Ising cubic-lattice fragment of seven spins with a uniform cavity mode

With Pauli matrices X, Y, Z, and no cut-off on the quanta, whose energy is the unit,
H = h + a†a + gV(a + a†), g = 0.2,
h = X₁ + X₂ + X₃ + X₄ + X₅ + X₆ + X₇ − 0.5(Z₁Z₂ + Z₂Z₃ + Z₂Z₅ + Z₂Z₆ + Z₂Z₇ + Z₃Z₄ + Z₄Z₅),
V = Z₁ + Z₂ + Z₃ + Z₄ + Z₅ + Z₆ + Z₇.
Enclose the lowest energy E.

Bounds are rounded outwards (lower ones down, upper ones up). Gaps come from the printed numbers.

h has the lowest level −7.477. With |A|² = A†A, dropping |a + gV|² leaves h − 0.04V² ≥ −8.236, where
V² = 7 + 2(Z₁Z₂ + Z₁Z₃ + Z₁Z₄ + Z₁Z₅ + Z₁Z₆ + Z₁Z₇ + Z₂Z₃ + Z₂Z₄ + Z₂Z₅ + Z₂Z₆ + Z₂Z₇ + Z₃Z₄ + Z₃Z₅ + Z₃Z₆ + Z₃Z₇ + Z₄Z₅ + Z₄Z₆ + Z₄Z₇ + Z₅Z₆ + Z₅Z₇ + Z₆Z₇).
The bound ignores the commutators
C = [h, V] = −2i(Y₁ + Y₂ + Y₃ + Y₄ + Y₅ + Y₆ + Y₇),
D = [V, C] = −4(X₁ + X₂ + X₃ + X₄ + X₅ + X₆ + X₇),
C†C = 28 + 8(Y₁Y₂ + Y₁Y₃ + Y₁Y₄ + Y₁Y₅ + Y₁Y₆ + Y₁Y₇ + Y₂Y₃ + Y₂Y₄ + Y₂Y₅ + Y₂Y₆ + Y₂Y₇ + Y₃Y₄ + Y₃Y₅ + Y₃Y₆ + Y₃Y₇ + Y₄Y₅ + Y₄Y₆ + Y₄Y₇ + Y₅Y₆ + Y₅Y₇ + Y₆Y₇).

Eigenstates have ⟨[H, Va]⟩ = ⟨(C − V)a − gV²⟩ = 0. Adding cg times this and its adjoint turns the square into |a + g(1 − c)V − gcC|², and leaves h − g²[(1 + c²)V² − c(1 − c)D + c²C†C]. Its lowest level, a lower bound on E for any c, is at least −8.171 at c = 0.1, −8.156 at 0.15, −8.154 at 0.2, −8.164 at 0.25 and −8.187 at 0.3 (near the best of eleven values tried, 70 ms in all). For c = 0.2 the operator is
h − 0.0416V² + 0.0064D − 0.0016C†C = −0.336 + 0.9744(X₁ + X₂ + X₃ + X₄ + X₅ + X₆ + X₇) − 0.0128(Y₁Y₂ + Y₁Y₃ + Y₁Y₄ + Y₁Y₅ + Y₁Y₆ + Y₁Y₇ + Y₂Y₃ + Y₂Y₄ + Y₂Y₅ + Y₂Y₆ + Y₂Y₇ + Y₃Y₄ + Y₃Y₅ + Y₃Y₆ + Y₃Y₇ + Y₄Y₅ + Y₄Y₆ + Y₄Y₇ + Y₅Y₆ + Y₅Y₇ + Y₆Y₇) − 0.5832(Z₁Z₂ + Z₂Z₃ + Z₂Z₅ + Z₂Z₆ + Z₂Z₇ + Z₃Z₄ + Z₄Z₅) − 0.0832(Z₁Z₃ + Z₁Z₄ + Z₁Z₅ + Z₁Z₆ + Z₁Z₇ + Z₂Z₄ + Z₃Z₅ + Z₃Z₆ + Z₃Z₇ + Z₄Z₆ + Z₄Z₇ + Z₅Z₆ + Z₅Z₇ + Z₆Z₇).

The adiabatic bound works with the coordinate q = (a + a†)/2 instead. The zero-point energy of an oscillator of frequency κ gives a†a ≥ (1 − κ²)q² − (1 − κ)/2, and what is left can be minimized at each q. The lowest level of h + 0.4qV is concave in q, so it lies above its chords, and its slope is at most 2.8 in size. At q = 0, ±0.2, …, ±1.6 it is at least −7.478, −7.58, −7.827, −8.146, −8.508, −8.898, −9.31, −9.738, −10.181. With κ = 0.2 the worst piece is −6.838 − 2.06q + 0.96q² − 0.4, at q ≈ 1.073, so E ≥ −8.344. A finer and wider grid gives −8.341 at κ = 0.2, and a coherent state at q = 1 gives E ≤ −7.897.

Ritz gives −7.776 with 1 quantum, −7.907 with 2, −7.995 with 4 and −8.007545 with 8. From below, E ≥ x if every 128×128 pivot Fₙ = h + n − x − (n + 1)g²VFₙ₊₁⁻¹V is positive, where a completed square shows Fₙ ≥ n/2 for large n. With that and Ritz at 21 quanta, E is in [−8.0075753, −8.0075752] (0.5 s). Relative to the shift from h's level (≈ 0.531) the gaps are 43% (square), 28% (commutator) and 63% (adiabatic).

uncertified means | h | V² | D | C†C
lowest level at c = 0 | −7.27 | 24.07 | 22.10 | 10.56
at c = 0.2 | −7.21 | 25.50 | 21.39 | 11.26
Ritz state, with ⟨a†a⟩ ≈ 0.75 | −7.04 | 25.97 | 20.54 | 20.05

As g varies, with the lower bounds on the left:
g | square | commutator (c) | adiabatic (κ) | E | coherent state
0.05 | −7.515 | −7.507 (0.25) | −7.522 (0.92) | [−7.498, −7.497] | −7.477
0.1 | −7.633 | −7.603 (0.25) | −7.657 (0.7) | [−7.565, −7.564] | −7.477
0.15 | −7.857 | −7.798 (0.2) | −7.910 (0.4) | [−7.708, −7.707] | −7.541
0.2 | −8.236 | −8.154 (0.2) | −8.341 (0.2) | [−8.008, −8.007] | −7.897
0.3 | −9.768 | −9.694 (0.1) | −10.027 (0.05) | [−9.576, −9.575] | −9.540
0.4 | −12.599 | −12.550 (0.05) | −12.947 (0.05) | [−12.472, −12.471] | −12.451